Delsarte–Yudin and Cohn–Woo three-point bounds for 15 particles on the sphere S⁷ with the Coulomb repulsion 1/r

N = 15 classical particles lie on the unit sphere in ℝ⁸, and r is the chord between two. The energy E sums 1/r over all 105 pairs, and E₀ is its minimum.

Bounds are rounded outwards (lower ones down, upper ones up). The percentages that pairs and triples leave or close come from the printed bounds.

With t = x·y = 1 − r²/2, a pair has f(t) = 1/(2 − 2t)^(1/2). The zonal polynomials of S⁷ are P₁ = t, P₂ = (8t² − 1)/7, P₃ = (10t³ − 3t)/7, P₄ = (40t⁴ − 20t² + 1)/21, … By the addition theorem, each structure factor S_k = 1 + (2/15) Σ_pairs P_k(t) is a sum of squares. For h = Σ c_k P_k,
E = 112.5 c₀ − 7.5 h(1) + Σ_pairs (f − h) + 7.5 Σ_(k≥1) c_k S_k,
so E₀ ≥ 112.5 c₀ − 7.5 h(1) if h ≤ f and c₁, c₂, … ≥ 0.

Where should h touch f? The uniform moments are ⟨t^j⟩ = 0, 1/8, 0, … If S₁ to S_m vanished, a particle's 14 partners would have Σ t^j = 15⟨t^j⟩ − 1 = −1, 7/8, −1, … up to j = m. Rule m, the Gauss or Radau quadrature for these sums, puts w partners at each root t of a polynomial. As f's derivatives are nonnegative, its Hermite interpolant there is an h ≤ f. Each has c_k ≥ 0, and proves E₀ ≥ 7.5 Σ w f. The last column is the rule's own 1 + Σ w P_(m+1)(t), which no real configuration can make negative. All entries are calculated from the unrounded t and w.
m | polynomial | t (w) | f(t) | lower bound | S_(m+1)
1 | 14t + 1 | −1/14 (14) | 0.6831 | 71.728 | −0.92
2 | (t + 1)(104t + 1) | −1 (0.87), −0.010 (13.13) | 0.5000, 0.7037 | 72.5566 | 0.18
At m = 3, 48t² + 56t + 1 has a root outside (−1, 1). Rule 2 has S₄ = 2.5, S₅ = 0.096, S₆ = 1.6, S₇ = 0.15, S₈ = 2.0, and nothing negative up to k = 14, so by duality those degrees add nothing.

For an explicit h of degree 2, round the nodes to −1, 0, 0 (doubled where h is tangent). Calculated unrounded and shown to 6 decimals, f's divided differences are
order 0: 0.5, 0.707107, 0.707107
order 1: 0.207107, 0.353553
order 2: 0.146447
h = 0.5 + 0.207107(t + 1) + 0.146447(t + 1)t
= 0.707107 + 0.353553t + 0.146447t²
= 0.725413 + 0.353553 P₁ + 0.128141 P₂.
Here f − h = (t + 1)t² f⁽³⁾(ξ)/6 ≥ 0, h(1) = 1.207107 and E₀ ≥ 72.555.

Could real particles follow rule 2? Call its shells A, B. The polynomials ℓ_a = Σ ℓ_ak P_k that are 1 on shell a and 0 on the others are −0.0097 − 1.0097 P₁, 1.0097 + 1.0097 P₁. Sums of their products would be uniform averages, so a pair in shell c, at t, would carry 15 Σ ℓ_ak ℓ_bk P_k(t)/n_k − ℓ_a(1)δ_bc − ℓ_b(1)δ_ac triangles with the other sides a and b, where n_k = 1, 8 counts harmonics. The table uses the unrounded t and ℓ.
ab on c | Gram determinant | count
AA on A | −4 | 0.129
AB on A | −1.019 | −0.255
BB on A | −0.0004 | 13.381
AA on B | −1.019 | −0.017
AB on B | −0.0004 | 0.891
BB on B | 1 | 11.235
The count is negative for AB on A and AA on B. The count is positive, although a negative determinant forbids the triangle, for AA on A, BB on A and AB on B.

For three distinct particles x, y, z let u = x·y, v = x·z, p = y·z − uv and q = (1 − u²)(1 − v²). The zonal polynomials of the azimuths about x become Q₀ = 1, Q₁ = p, Q₂ = (7p² − q)/6, Q₃ = (3p³ − pq)/2, Q₄ = (33p⁴ − 18p²q + q²)/16, Q₅ = (143p⁵ − 110p³q + 15pq²)/48, … Averaged over triples, M_k[i, j] = 13⟨u^i v^j Q_k⟩ + ⟨u^(i+j) (1 − u²)^k⟩ is positive semidefinite, by the same addition theorem, and the Gram determinant requires q ≥ p². A semidefinite program adds this up to total degree D, and interval arithmetic verifies its bound.
D | moments | nearest shells t (w) with w > 0.06, uncertified | lower bound | seconds
4 | 10 | −1 (0.9), −0.09 (1.2), −0.002 (11.9) | 72.5706 | 0.07
6 | 22 | −0.97 (0.9), −0.07 (1.4), 0 (11.7) | 72.5844 | 0.3
8 | 40 | −1 (0.7), −0.98 (0.2), −0.44 (0.4), −0.002 (12.8) | 72.5979 | 0.5
10 | 66 | −1 (0.8), −0.38 (0.5), 0 (12.7) | 72.5981 | 1.0
12 | 101 | −1 (0.8), −0.38 (0.5), 0 (12.7) | no gain | 1.5
14 | 146 | −1 (0.8), −0.38 (0.5), 0 (12.7) | no gain | 3.6

The best of 1000 numerical descents has, numerically, 2 kinds of site (12 + 3). Its pairs lie at t = −1 (×6), −1/2 (×3), 0 (×96), where f = 0.5000, 0.5774, 0.7071. Its verified energy gives 72.5981 ≤ E₀ ≤ 72.6144. Random positions average 79.018, so the correlation energy (the amount that the upper bound saves) is 6.404. Pairs alone leave 0.90% of the correlation energy. Triples close 24.2% of that at D = 4, 48.1% at D = 6, 71.5% at D = 8, 71.8% at D = 10, 71.8% at D = 12 and 71.8% at D = 14, leaving 0.25%.

At D = 6 the gain over pairs (uncertified) falls to 14% without M₁ and 23% without M₂. It stays above 95% without any one of q ≥ p², M₀ and M₃. At D = 10, S₁ to S₄ are 0, 0.014, 0.22, 2.4 in the relaxed optimum (where 0 means under 10⁻⁴) and 0, 0.029, 0.21, 2.4 in the trial. On the trial, the certificate's slack comes from M₂ (97%) and smaller terms (3%). No pair's slack can exceed the gap, so interval bounds on it show that a ground state has every r ≥ 0.67.